Bound states of a waveguide link with two leads

· · · A · · ↑
· · B C · D E
· · · F G H ·
· · I J K L M
· N O P · · ·
← Q · R · · ·

The lettered columns are 5, 5, 5, 3, 3 and 3 wide, and the rows, from the top, 3, 5, 4, 3, 3 and 4 high. Each arrow continues its row or column to infinity. With hard walls, bound the eigenvalues λₙ of −∇² below the continuum.

Bounds are rounded outwards (lower ones down, upper ones up). Gaps and binding energies come from the printed numbers.

The leads are 3 and 4 wide, so the continuum's edge is π²/16 = 0.6168503. Cutting off the leads and separating these pieces, with Neumann conditions on all sides that aren't entirely wall, can only lower any level that lies below the edge:

piece | size | hard on | levels/π²
A | 5×3 | left, right, top | too high: (1/5)² + (1/6)² = 61/900
B | 5×5 | left, bottom, top | (1/10)² + (1/5)² = 1/20; too high: (3/10)² + (1/5)² = 13/100
C | 5×5 | right | (1/10)² + 0 = 1/100; (1/10)² + (1/5)² = 1/20; too high: (3/10)² + 0 = 9/100
DE | 6×5 | left, right | (1/6)² + 0 = 1/36; too high: (1/6)² + (1/5)² = 61/900
FGH | 11×4 | left, right | (1/11)² + 0 = 1/121; (2/11)² + 0 = 4/121; too high: (1/11)² + (1/4)² = 137/1936
IO | 5×6 | bottom, top | 0 + (1/6)² = 1/36; too high: (1/5)² + (1/6)² = 61/900
JPR | 5×10 | bottom | 0 + (1/20)² = 1/400; 0 + (3/20)² = 9/400; (1/5)² + (1/20)² = 17/400; too high: 0 + (1/4)² = 1/16
KLM | 9×3 | right, bottom | (1/18)² + (1/6)² = 5/162; (1/6)² + (1/6)² = 1/18; too high: (5/18)² + (1/6)² = 17/162
NQ | 5×7 | bottom, top | 0 + (1/7)² = 1/49; (1/5)² + (1/7)² = 74/1225; too high: 0 + (2/7)² = 4/49

With 14 values below 1/16, at most 14 levels lie there. Hard walls around BC (10×5, with 1/20), FGHJKL (11×7, with 170/5929 and 317/5929), NQ (5×7, with 74/1225) and PR (5×7, with 74/1225) prove at least five.

Cut each lead off. A hard wall at the cut raises the levels. A Robin wall with the coefficient κ = √(t − ε), where t is that lead's threshold, can only lower any level that lies below the energy ε. With ε at the edge, finite elements (Lehmann–Goerisch from below, Ritz from above) bracket the count:

lead kept, in widths | Robin levels ≥ | hard levels ≤ | count | time
0 | 0.2081, 0.3142, 0.3456, 0.4240, 0.4792, 0.5417, 0.5791, 0.6323 | 0.2082, 0.3143, 0.3457, 0.4788, 0.5312, 0.5729, 0.6165, 0.6346 | 7 | 0.8 s
1/2 | 0.2081, 0.3142, 0.3456, 0.4667, 0.4808, 0.5427, 0.5830, 0.6324 | 0.2082, 0.3143, 0.3457, 0.4771, 0.4940, 0.5455, 0.5870, 0.6328 | 7 | 0.8 s
3/2 | 0.2081, 0.3142, 0.3456, 0.4737, 0.4838, 0.5434, 0.5831, 0.6323 | 0.2082, 0.3143, 0.3457, 0.4743, 0.4846, 0.5438, 0.5833, 0.6326 | 7 | 1.0 s

Putting ε at each level gives the lower bounds below, and trial tails that decay at the rate κ give the upper ones. Binding is the edge minus the upper bound.

n | widest lead's κ | lower | upper | binding/edge | gap/binding
1 | 0.6392 | 0.208128 | 0.208132 | 66.3% | 0.00098%
2 | 0.55 | 0.314247 | 0.314263 | 49.1% | 0.0053%
3 | 0.5207 | 0.345625 | 0.345630 | 44.0% | 0.0018%
4 | 0.3778 | 0.474005 | 0.474021 | 23.2% | 0.011%
5 | 0.3641 | 0.484220 | 0.484236 | 21.5% | 0.012%
6 | 0.2705 | 0.543619 | 0.543629 | 11.9% | 0.014%
7 | 0.1833 | 0.583176 | 0.583227 | 5.45% | 0.15%

So exactly seven levels lie below the edge. The maps give the trial probabilities in percent (uncertified), with the sign of ψ, or ± where both signs matter.

n = 1, with under 1% in the leads:
 ·  · <1  ·  ·  ·
 · <1  4  · <1 <1
 ·  · 26 13  2  ·
 ·  3 29  8  1 <1
<1  3 10  ·  ·  ·
<1  ·  1  ·  ·  ·

n = 2, with under 1% in the leads:
  ·   ·  −1   ·   ·   ·
  ·  −4 −20   ·  <1  <1
  ·   ·  −9  −7  −2   ·
  ·  +9 +12  −2  −1  <1
 <1 +10 +20   ·   ·   ·
 <1   ·  +3   ·   ·   ·

n = 3, with under 1% in the leads:
  ·   ·  +4   ·   ·   ·
  · +11 +44   ·  <1  <1
  ·   ·  ±4 −11  −6   ·
  ·  +2  ±2  −7  −3  <1
 <1  +2  +3   ·   ·   ·
 <1   ·  +1   ·   ·   ·

n = 4, with 4% in the leads:
  ·   ·  +1   ·   ·   ·
  ·  +1  ±3   ·  +1  <1
  ·   · −11  +5  +8   ·
  ·  +4  −5  +3  +5  <1
+14  +7  <1   ·   ·   ·
+28   ·  <1   ·   ·   ·

n = 5, with 5% in the leads:
  ·   ·  −1   ·   ·   ·
  ·  −2  ±4   ·  −1  <1
  ·   · +14  −4  −8   ·
  ·  −1  +3  −3  −4  <1
+13  ±1  −3   ·   ·   ·
+31   ·  −2   ·   ·   ·

n = 6, with 1% in the leads:
  ·   ·  <1   ·   ·   ·
  ·  −1  ±1   ·  <1  <1
  ·   ·  +2  <1  <1   ·
  · +23  ±4  <1  <1  <1
 ±1 +22 −21   ·   ·   ·
 −4   · −20   ·   ·   ·

n = 7, with 2% in the leads:
  ·   ·  <1   ·   ·   ·
  ·  <1  <1   · +46 +46
  ·   ·  +1  ±1  ±2   ·
  ·  <1  <1  −1  −1  <1
 <1  <1  <1   ·   ·   ·
 <1   ·  <1   ·   ·   ·